Consistent marginals for the spin-(½, 1) XXZ two-leg ladder with single-ion anisotropy

Each cell n ∈ ℤ has spins aₙ and bₙ of lengths ½ and 1 (ħ = 1), and

H = Σₙ [aˣₙaˣₙ₊₁ + aʸₙaʸₙ₊₁ + bˣₙbˣₙ₊₁ + bʸₙbʸₙ₊₁ + 2 (aᶻₙaᶻₙ₊₁ + bᶻₙbᶻₙ₊₁) + 1.5 (aˣₙbˣₙ + aʸₙbʸₙ) + 3 aᶻₙbᶻₙ − (bᶻₙ)²].

Bound the ground-state energy per cell, e, by requiring a cluster's density matrix to look translation invariant.

Gaps and percentages come from the printed, rounded numbers, unless stated otherwise.

On the consecutive sites b₁, a₂, b₂, a₃, b₃ (written b₁…b₃), sharing each term equally among its copies gives

K = aˣ₂aˣ₃ + aʸ₂aʸ₃ + (1/2) (bˣ₁bˣ₂ + bʸ₁bʸ₂ + bˣ₂bˣ₃ + bʸ₂bʸ₃) + 2 aᶻ₂aᶻ₃ + bᶻ₁bᶻ₂ + bᶻ₂bᶻ₃ + (3/4) (aˣ₂bˣ₂ + aʸ₂bʸ₂ + aˣ₃bˣ₃ + aʸ₃bʸ₃) + (3/2) (aᶻ₂bᶻ₂ + aᶻ₃bᶻ₃) − (1/3) [(bᶻ₁)² + (bᶻ₂)² + (bᶻ₃)²],

whose translates add up to H. The lowest sectors of K begin at −4.375 for total Sᶻ = 0 (26 states), −5.38763 for ±1 (22) and −2.953 for ±2 (13). So e ≥ −5.3877 (bounds are verified and rounded outwards). Averaged over translations, the true state has the same reduced density matrix (marginal) on b₁a₂b₂ and b₂a₃b₃, and minimizing ⟨K⟩ under that condition raises the bound to −5.2939. To see what matters, each row below requires one more operator to have the same mean on all its copies in the cluster. Each was picked for its gain and simplicity, from up to 13 tried at that step.

operator | copies' means in the previous optimal density matrix | e ≥ | part of the full gain so far | lost if only this row is dropped (from unrounded values)
(bᶻₙ)² | 0.975, 0.940, 0.950 | −5.3564 | 33% | 21%
aˣₙbˣₙ + aʸₙbʸₙ | −0.16, −0.25 | −5.3342 | 57% | 12%
bˣₙaˣₙ₊₁ + bʸₙaʸₙ₊₁ | 0.032, 0.056 | −5.3178 | 75% | 33%
aᶻₙbᶻₙ | −0.454, −0.462 | −5.3089 | 84% | 13%
bˣₙbˣₙ₊₁ + bʸₙbʸₙ₊₁ | −0.31, −0.19 | −5.3008 | 93% | 5%
bᶻₙbᶻₙ₊₁ | −0.923, −0.929 | −5.2994 | 94% | 2%
{bₙ·bₙ₊₁, bₙ₊₁·aₙ₊₁} (anticommutator) | 1.346, 1.276 | −5.2983 | 95% | 1%

The multipliers of these conditions add terms that cancel between translates. Rounded, they give the certificate

K′ = aˣ₂aˣ₃ + aʸ₂aʸ₃ + 0.32 (bˣ₁bˣ₂ + bʸ₁bʸ₂) + 0.68 (bˣ₂bˣ₃ + bʸ₂bʸ₃) + 2 aᶻ₂aᶻ₃ + 1.66 bᶻ₁bᶻ₂ + 0.34 bᶻ₂bᶻ₃ + 1.11 (aˣ₂bˣ₂ + aʸ₂bʸ₂) + 0.39 (aˣ₃bˣ₃ + aʸ₃bʸ₃) + 2.89 aᶻ₂bᶻ₂ + 0.11 aᶻ₃bᶻ₃ + 0.81 (bᶻ₁)² − 1.72 (bᶻ₂)² − 0.09 (bᶻ₃)² − 2.11 (bˣ₁aˣ₂ + bʸ₁aʸ₂) + 2.11 (bˣ₂aˣ₃ + bʸ₂aʸ₃) + 0.03 {b₁·b₂, b₂·a₂} − 0.03 {b₂·b₃, b₃·a₃}.

The lowest sectors of K′ begin at −5.295 for total Sᶻ = 0, −5.298404 for ±1 and −4.647 for ±2. So e ≥ −5.2985. The last row's −5.2983 uses the multipliers before rounding, and the full −5.2939 uses all the conditions, in separate certificates.

Matrix-product states of bond dimension χ give e ≤ −5.222 (χ = 2), −5.2600 (χ = 4) and −5.2609 (χ = 8 to 32). The best product state found has −5.0000, so the correlation energy is about 0.2609. The table's three lower bounds impose no condition, equal means for the terms of H, and equal marginals. The gap from the third to −5.2609 is given relative to the correlation energy.

best cluster tried of each length | states | no condition | terms of H | marginals | gap | time
a₁…b₂ | 36 | −5.610 | −5.610 | −5.610 | 134% | 0.03 s
b₁…b₃ | 108 | −5.3877 | −5.333 | −5.2939 | 13% | 0.06 s
b₁…a₄ | 216 | −5.360 | −5.292 | −5.273 | 4.6% | 0.1 s
b₁…b₄ | 648 | −5.332 | −5.2696 | −5.2663 | 2.1% | 0.8 s

Hence −5.2663 ≤ e ≤ −5.2609. The lower bound comes from the marginals on b₁…b₄, by a separate certificate that is not printed. On b₁…b₄, operators outside H close 38% of the gap left at −5.2696.

uncertified mean (a selection) | optimum on 5 spins | on 7 | trial state
aˣₙaˣₙ₊₁ + aʸₙaʸₙ₊₁ | −0.125 | −0.067 | −0.063
bˣₙbˣₙ₊₁ + bʸₙbʸₙ₊₁ | −0.249 | −0.213 | −0.198
aᶻₙaᶻₙ₊₁ | −0.230 | −0.228 | −0.230
bᶻₙbᶻₙ₊₁ | −0.929 | −0.933 | −0.938
aˣₙbˣₙ + aʸₙbʸₙ | −0.180 | −0.190 | −0.183
aᶻₙbᶻₙ | −0.458 | −0.472 | −0.475
(bᶻₙ)² | 0.958 | 0.962 | 0.965
bˣₙaˣₙ₊₁ + bʸₙaʸₙ₊₁ | 0.045 | 0.033 | 0.030

The optimum has entropy 1.21 bits on b₁…b₃ but 1.42 on b₁a₂b₂, a drop that no translation-invariant state can have. On b₁…b₄ the drop is 0.33 bits.

With coefficient g on O = (bᶻₙ)², equal marginals within b₁…a₄ and freshly optimized trial states with χ ≤ 16 give:

g | e ≥ | e ≤ | product state | gap | ⟨O⟩ at the optimum | in the trial state
−0.25 | −4.559 | −4.540 | −4.250 | 6.6% | 0.945 | 0.955
−0.5 | −4.796 | −4.779 | −4.500 | 6.1% | 0.951 | 0.959
−1 | −5.273 | −5.2609 | −5.0000 | 4.6% | 0.959 | 0.965
−1.5 | −5.7541 | −5.7448 | −5.5000 | 3.8% | 0.966 | 0.970
−2 | −6.2384 | −6.2308 | −6.0000 | 3.3% | 0.971 | 0.974